An acceptor in a cubic valence band

The Luttinger parameters are γ₁ = 1, γ₂ = 0.3 and γ₃ = 0.35. With spin-3/2 matrices J, in effective atomic units, H = 0.875p² − 0.3Σ_a p_a²J_a² − 0.35Σ_(a<b) p_ap_b(J_aJ_b + J_bJ_a) − 1/r. Enclose E, the lowest level with F_z = L_z + J_z ≡ 3/2 mod 4 and odd parity, in the 3D continuum.

Bounds, including intermediate ones, are rounded outwards (lower ones down, upper ones up). Gaps and percentages come from the printed numbers.

The bands' inverse masses are 0.4 and 1.6 along [001], and 0.3 and 1.7 along [111]. The kinetic energy is ½p·Gp for a 12×12 matrix G, whose symmetric choice has eigenvalues −0.3223 (×4), 1.272 (×4), 1.45 (×2) and 2.65 (×2). The momenta commute, so 0.48iε_abc J_c + 0.07iε_abc J_c³ can be added to G_ab for free, which makes them 0.2920 (×4), 0.3043 (×4), 0.59875 (×2) and 4.20875 (×2).

The kinetic energy is at least 0.1455p², and the sector's lowest Coulomb level has n = 2, so E ≥ −1/(2·0.291·2²) ≥ −0.4296. From above, the trial function r e^(−λr) with nℓ, m, spin = 2p, 0, 3/2 has ⟨H⟩ = 0.38λ² − 0.5λ, and λ = 0.66 gives E ≤ −0.1644.

To prove E ≥ ε, show that H − ε has no negative eigenvalue. For a share t of the kinetic energy, write H − ε = [t(p² + λ²)/2 − 1/r] + W. The bracket is diagonal in the Sturmians, which are Coulomb functions with the common exponent λ and ⟨1/r⟩ = 1. Its entries are tλn − 1, with n = radial nodes + ℓ + 1, so only the first few are negative. W is a sum of squares ‖Xψ‖². Projecting each Xψ on a few Sturmians can only lower it, and leaves a finite matrix (Bazley–Fox).

Now every square is projected on n ≤ N + 1 and ℓ ≤ max ℓ + 1. The upper bound is Rayleigh–Ritz's on n ≤ N, with its own λ, and both are checked in interval arithmetic.
N | max ℓ | functions | λ | t | lower | upper | gap/binding | seconds, given λ
2 | 1 | 3 | 1.6 | 0.278 | −0.357 | −0.264 | 0.27 | 0.2
3 | 2 | 6 | 1.5 | 0.29 | −0.3525 | −0.265 | 0.26 | 0.2
4 | 3 | 16 | 2 | 0.17 | −0.3450 | −0.3397 | 0.015 | 0.2
6 | 5 | 47 | 2 | 0.17 | −0.34332 | −0.34231 | 0.0029 | 0.2
8 | 6 | 89 | 2 | 0.17 | −0.34309 | −0.34284 | 7.3e-4 | 0.3
11 | 7 | 212 | 2.5 | 0.1 | −0.342998 | −0.342965 | 9.6e-5 | 0.4
15 | 8 | 356 | 3 | 0.076 | −0.3429823 | −0.3429765 | 1.7e-5 | 0.8
19 | 9 | 690 | 3 | 0.076 | −0.34297956 | −0.34297868 | 2.6e-6 | 3
The binding energy obeys 0.34297868 ≤ −E ≤ 0.34297956, and relative gaps use its lower end. The earlier lower bound falls short of the best upper one by 25% (G's least eigenvalue).

At N = 11 and ε = −0.342998, W = ½p·(G − 0.1)p + 0.030498.

Keeping only the lowest angular momenta, at N = 11 and the same λ, with t searched afresh:
max ℓ | its weight in ψ at N = 19 (uncertified) | lower | upper
1 | 0.9409 | −0.361 | −0.265
3 | 0.0580 | −0.34348 | −0.34201
5 | 0.0010 | −0.343018 | −0.342891

The best Ritz function's moments (uncertified), with the first trial's in brackets, are ⟨1/r⟩ ≈ 0.686 (0.330), ⟨r⟩ ≈ 1.85 (3.79), ⟨p²⟩ ≈ 2.01 (0.436), ⟨J_z⟩ ≈ 0.961 (1.50) and ⟨J_z²⟩ ≈ 1.40 (2.25).

Other levels, bounded the same way:
sector | level | lower | upper | level − E ≥ | ≤
F_z ≡ 3/2 mod 4, even | 1 | −0.85084 | −0.85027 | −0.50787 | −0.50729
F_z ≡ 1/2 mod 4, even | 1 | −0.85084 | −0.85027 | −0.50787 | −0.50729
F_z ≡ 1/2 mod 4, odd | 1 | −0.34300 | −0.34296 | −0.00003 | 0.00002

Varying a factor on γ₂ and γ₃:
factor | binding at least | at most
0.3 | 0.15093 | 0.15095
0.6 | 0.19607 | 0.19608
0.9 | 0.28771 | 0.28774
1 | 0.34297 | 0.34298